Sturmian bounds for HeH₅⁶⁺ as a piece of the body-centred cubic lattice

Nuclei 1–6, of charges 1, 1, 1, 1, 2, 1, are fixed at (0,1,2), (1,0,1), (2,1,0), (3,0,1), (4,1,0) and (5,2,1), in units of 0.6/√3. An electron in ℝ³, at distances r₁, …, r₆ from them, has H = −½Δ − 1/r₁ − 1/r₂ − 1/r₃ − 1/r₄ − 2/r₅ − 1/r₆ in atomic units. We enclose its ground energy E.

Bounds are rounded outwards (lower ones down, upper ones up), and the ratios Mv/v up for E's lower bound and down for its upper one. Gaps and percentages of −E come from the printed bounds.

The point group is C₁, and no two sites are equivalent. The table gives the distances Rᵢⱼ, the potential of the other charges Zⱼ, and ⟨H⟩ (rounded up) in each nucleus's own 1s orbital. Distances, overlaps and matrices are shown rounded, but used unrounded.
site | to 1 | to 2 | to 3 | to 4 | to 5 | to 6 | Σ Zⱼ/Rᵢⱼ | 1s energy
1 | 0 | 0.6 | 0.980 | 1.15 | 1.55 | 1.8 | 5.40 | −4.43
2 | 0.6 | 0 | 0.6 | 0.693 | 1.15 | 1.55 | 7.16 | −4.99
3 | 0.980 | 0.6 | 0 | 0.6 | 0.693 | 1.15 | 8.11 | −5.30
4 | 1.15 | 0.693 | 0.6 | 0 | 0.6 | 0.980 | 8.33 | −5.34
5 | 1.55 | 1.15 | 0.693 | 0.6 | 0 | 0.6 | 6.29 | −7.37
6 | 1.8 | 1.55 | 1.15 | 0.980 | 0.6 | 0 | 6.43 | −4.72
Site 5 gives E ≤ −7.37, and merging all 7 units of charge gives E ≥ −24.5.

In the inner product of −½Δ + k²/2, k/rᵢ = Σₙ Pᵢₙ/n, where Pᵢₙ projects on the n² Sturmians of shell n about site i (hydrogen orbitals, all with exponent k). So H ≥ −k²/2 exactly when K = Σ ZᵢPᵢₙ/n is at most k (Birman–Schwinger). Past shell N, replacing 1/n by 1/(N+1) raises K and gives a lower bound on E, while replacing it by 0 gives an upper bound. As Σₙ Pᵢₙ = 1, either leaves a finite matrix.

For N = 1, K ≤ 3.5 + ½Σ ZᵢPᵢ₁, and that sum's nonzero eigenvalues are those of Mᵢⱼ = S(Rᵢⱼ)Zⱼ, with the overlap S(R) = (1+kR)e^(−kR). For a positive v, the top one lies between the least and greatest (Mv)ᵢ/vᵢ (Collatz–Wielandt). At k = 4.7, S(0.6) = 0.228, S(0.693) = 0.164, S(0.980) = 0.056, S(1.15) = 0.029, S(1.55) = 0.0057 and S(1.8) = 0.0020. Here are M and a v:
M | 1 | 2 | 3 | 4 | 5 | 6 | v | Mv/v
1 | 1 | 0.228 | 0.056 | 0.029 | 0.011 | 0.002 | 1 | 1.338
2 | 0.228 | 1 | 0.228 | 0.164 | 0.058 | 0.006 | 1 | 1.741
3 | 0.056 | 0.228 | 1 | 0.228 | 0.328 | 0.029 | 1 | 2.197
4 | 0.029 | 0.164 | 0.228 | 1 | 0.455 | 0.056 | 1 | 2.388
5 | 0.006 | 0.029 | 0.164 | 0.228 | 2 | 0.228 | 2 | 2.328
6 | 0.002 | 0.006 | 0.029 | 0.056 | 0.455 | 1 | 1 | 2.004
So K ≤ 3.5 + 2.388/2 ≤ 4.7, and E ≥ −11.045.
For the upper bound, K ≥ Σ ZᵢPᵢ₁. At k = 3, S(0.6) = 0.463, S(0.693) = 0.385, S(0.980) = 0.208, S(1.15) = 0.142, S(1.55) = 0.054 and S(1.8) = 0.029. Here are M and a v:
M | 1 | 2 | 3 | 4 | 5 | 6 | v | Mv/v
1 | 1 | 0.463 | 0.208 | 0.142 | 0.108 | 0.029 | 3 | 3.053
2 | 0.463 | 1 | 0.463 | 0.385 | 0.283 | 0.054 | 5 | 3.173
3 | 0.208 | 0.463 | 1 | 0.463 | 0.770 | 0.142 | 7 | 3.170
4 | 0.142 | 0.385 | 0.463 | 1 | 0.926 | 0.208 | 8 | 3.012
5 | 0.054 | 0.142 | 0.385 | 0.463 | 2 | 0.463 | 10 | 3.004
6 | 0.029 | 0.054 | 0.142 | 0.208 | 0.926 | 1 | 6 | 3.045
So K reaches 3.004 ≥ 3, and E ≤ −4.5.

More shells, with k tuned, give these bounds in interval arithmetic.
N | functions | tail 7/(N+1) | lower | upper | gap/(−E) | time
1 | 6 | 7/2 | −10.8 | −4.5 | 76% | 40 ms
2 | 30 | 7/3 | −8.79 | −6.72 | 25% | 30 ms
3 | 84 | 7/4 | −8.42 | −7.73 | 8.4% | 40 ms
4 | 180 | 7/5 | −8.33 | −8.08 | 3.0% | 70 ms
6 | 546 | 1 | −8.288 | −8.225 | 0.76% | 0.4 s
8 | 1224 | 7/9 | −8.277 | −8.251 | 0.31% | 1.9 s
9 | 1710 | 7/10 | −8.275 | −8.256 | 0.23% | 3.9 s
From N = 6 to 9 the gap falls like N^−3.0. The upper bound passes site 5's −7.37 by N = 3. An uncertified Ritz calculation in 303 Gaussians gives −8.268.

A cut only misprices the weight beyond it. Here, uncertified, are the N = 9 trial state's weights ⟨Pᵢₙ⟩ in percent, the Gaussians' ⟨1/rᵢ⟩ = −∂E/∂Zᵢ, and the same derivative of the N = 2 lower bound.
site | n=1 | 2 | 3 | 4 | 5 | 6 | n>6 | ⟨1/rᵢ⟩ | at N=2
1 | 2.5 | 12.7 | 28.9 | 29.4 | 13.7 | 5.1 | 7.7 | 0.842 | 1.12
2 | 13.0 | 31.4 | 32.3 | 14.1 | 4.1 | 1.9 | 3.2 | 1.24 | 1.35
3 | 34.8 | 44.6 | 15.3 | 2.7 | 1.0 | 0.5 | 1.1 | 1.76 | 1.81
4 | 41.2 | 45.4 | 9.7 | 1.9 | 0.6 | 0.3 | 0.9 | 1.89 | 1.98
5 | 58.2 | 31.4 | 8.1 | 1.5 | 0.4 | 0.1 | 0.3 | 2.17 | 2.69
6 | 13.3 | 37.3 | 33.8 | 10.4 | 2.7 | 1.0 | 1.5 | 1.31 | 1.55
So ⟨−½Δ⟩ ≈ −8.268 + 0.842 + 1.24 + 1.76 + 1.89 + 2×2.17 + 1.31 ≈ 3.1. Cutting only some sites from 6 shells to 2 drops the lower bound from −8.288 to −8.500 for {1} (2.6% of −E), −8.377 for {2} (1.1%), −8.341 for {6} (0.64%), −8.312 for {3} (0.29%), −8.306 for {4} (0.22%) and −8.305 for {5} (0.21%).

Taking one nucleus away, with the others fixed, releases its repulsion less the rise in E:
removed | N | new E | repulsion lost | net energy released
1 | 8 | [−7.469, −7.452] | [5.404, 5.405] | [4.581, 4.618]
2 | 8 | [−7.147, −7.121] | [7.162, 7.163] | [6.008, 6.054]
3 | 8 | [−6.671, −6.641] | [8.111, 8.112] | [6.477, 6.527]
4 | 8 | [−6.544, −6.516] | [8.334, 8.335] | [6.575, 6.623]
5 | 8 | [−5.1016, −5.0938] | [12.585, 12.586] | [9.403, 9.432]
6 | 8 | [−7.080, −7.060] | [6.425, 6.426] | [5.210, 5.250]
Losing nucleus 5 provably releases most among these.